The 1sσ level of CH⁶⁺ at R = 0.4 bohr

An electron in ℝ³ has H = −½Δ − 6/r_A − 1/r_B in atomic units, with A and B fixed 0.4 apart. In ξ = (r_A+r_B)/0.4 and η = (r_B−r_A)/0.4, 1sσ has axial angular momentum m = 0, no node in ξ and no node in η. We enclose the 1sσ eigenvalue E.

Bounds are rounded outwards (lower ones down, upper ones up). Gaps and percentages come from the printed numbers, unless stated otherwise.

At R = 0 the level is the 1s state of charge 7, at −49/2. At large R, 1sσ becomes A's n = 1 parabolic state with n₁ = 0, n₂ = 0, at −18. The multipole series −18 − 1/R estimates −20.500, without proof.

With E = −(25/2)p², 2r_Ar_B(H−E) splits into
X = −∂(ξ²−1)∂ + p²(ξ²−1) − 2.8ξ on ξ > 1 and Y = −∂(1−η²)∂ + p²(1−η²) − 2η on |η| < 1.
Let α be X's lowest eigenvalue, and β Y's lowest. Both grow with p, and they cancel at the p of 1sσ. So any p and λ with α ≥ λ ≥ −β prove E ≥ −(25/2)p², and the reverse inequalities prove the reverse.

For a lower bound take p = 1.29 and λ = −0.32, and put ν = 2.8/2p = 140/129 and x = 2.58(ξ−1). Expand in Laguerre functions, f = e^(−x/2) Σ cₖLₖ(x). X is the diagonal 5.16(k+1/2) − ν(ν−1) − 2.8, plus D†D with D = x d/dx + x/2 − 11/129. D†D is a sum of squares that link neighbouring k. Dropping the squares that reach k ≥ 2 can only lower X + 0.32. It leaves a diagonal tail ≥ 10.3 and this form, exact in the proof and rounded here:
0.007457c₀² + 5.167c₁² + (0.08527c₀ + c₁)².
Gaussian elimination, here and below on the exact form, gives the pivots 0.0147 (c₀), 5.67 (c₁). Each negative one counts an eigenvalue under λ, and with no negative pivot, α ≥ −0.32.

On series Σ (2l+1)uₗPₗ(η) of Legendre polynomials, Y − 0.32 has the form Σ [(2l+1)(l²+l−2.32)uₗ² + 2(l+1)(uₗ−uₗ₊₁)² + 1.6641(l+1)(l+2)(uₗ−uₗ₊₂)²/(2l+3)]. Dropping the squares that reach l ≥ 4 leaves a tail ≥ 17.68 and this symmetric 4×4 band matrix:
l | diagonal | to l+1 | to l+2 | pivot
0 | 0.7894 | −2 | −1.109 | 0.789
1 | 7.037 | −4 | −1.997 | 1.97
2 | 29.51 | −6 | – | 4.40
3 | 75.76 | – | – | 35.9
With no negative pivot, β ≥ 0.32 and E ≥ −(25/2)(1.29)² ≥ −20.81.

For an upper bound keep every square, but set the coefficients with k ≥ 2 or l ≥ 4 to zero, which can only raise α and β. At p = 1.275, λ = −0.34 and ν = 56/51, X + 0.34 gives
−0.01765c₀² + 5.082c₁² + (0.09804c₀ + c₁)² + (−0.9020c₁)²,
which is about −0.0080 at (c₀, c₁) = (1, 0), so α < −0.34. Y − 0.34 gives Σ [(2l+1)(l²+l−2.34)uₗ² + 2(l+1)(uₗ−uₗ₊₁)² + 1.625625(l+1)(l+2)(uₗ−uₗ₊₂)²/(2l+3)], which is about −0.78 at (u₀, u₁, u₂, u₃) = (27, 9, 2, 0). So β < 0.34 and E < −20.32.

Keeping N Laguerre and L Legendre terms, and tuning p, gives these bounds on E. The spreads are the distances between the two bounds on α, and on β, at the true p.
N | L | α spread | β spread | lower | upper | gap/(−E) | time
0 | 0 | – | – | −65.1 | none | – | 3 ms
2 | 2 | 0.0002 | 1 | −37.9 | −19.4 | 90% | 5 ms
2 | 4 | 0.0002 | 0.02 | −20.60 | −20.47 | 0.63% | 6 ms
2 | 6 | 0.0002 | 1×10⁻⁵ | −20.4817 | −20.4802 | 0.0073% | 6 ms
3 | 6 | 9×10⁻⁶ | 1×10⁻⁵ | −20.48071 | −20.48055 | 0.00078% | 6 ms
4 | 8 | 8×10⁻⁷ | 2×10⁻⁹ | −20.4805758 | −20.4805696 | 3.0×10⁻⁵% | 6 ms
5 | 8 | 9×10⁻⁸ | 2×10⁻⁹ | −20.48057189 | −20.48057116 | 3.6×10⁻⁶% | 6 ms
The first row, with no squares, solves 2p + 1.4/p − 1.96/p² = 4.8. With long cuts but one whole group of squares omitted, the bound is −32.6 without p²(1−η²) (59% too low), −30.9 without 2(1−η) (51% too low) and −20.536 without D†D (0.27% too low). The estimate −20.500 was 0.095% too low.

Uncertified, the eigenfunctions of X and Y for 1sσ have ⟨ξ⟩ = 1.402, ⟨ξ²⟩ = 2.125, ⟨η⟩ = 0.572 and ⟨η²⟩ = 0.488. So ⟨1/r_A⟩ = 5(1.402 + 0.572)/(2.125 − 0.488) = 6.03, ⟨1/r_B⟩ = 5(1.402 − 0.572)/(2.125 − 0.488) = 2.54. Their unrounded values give ⟨−½Δ⟩ = 18.2 and, by the virial theorem, dE/dR = 5.7.

Changing the number of ξ nodes from 0, cuts that reach a gap of 0.01% before rounding give:
level | ξ, η nodes | p | N | L | E
1sσ | 0, 0 | 1.3 | 2 | 6 | [−20.482, −20.480]
2sσ | 1, 0 | 0.67 | 4 | 5 | [−5.5452, −5.5449]
3sσ | 2, 0 | 0.45 | 5 | 5 | [−2.5435, −2.5432]
4sσ | 3, 0 | 0.34 | 12 | 4 | [−1.4545, −1.4544]
5sσ | 4, 0 | 0.27 | 22 | 4 | [−0.94029, −0.94026]
Written as −49/(2(n−δ)²), their midpoints have the quantum defects δ ≈ −0.094, −0.102, −0.104, −0.104 and −0.105.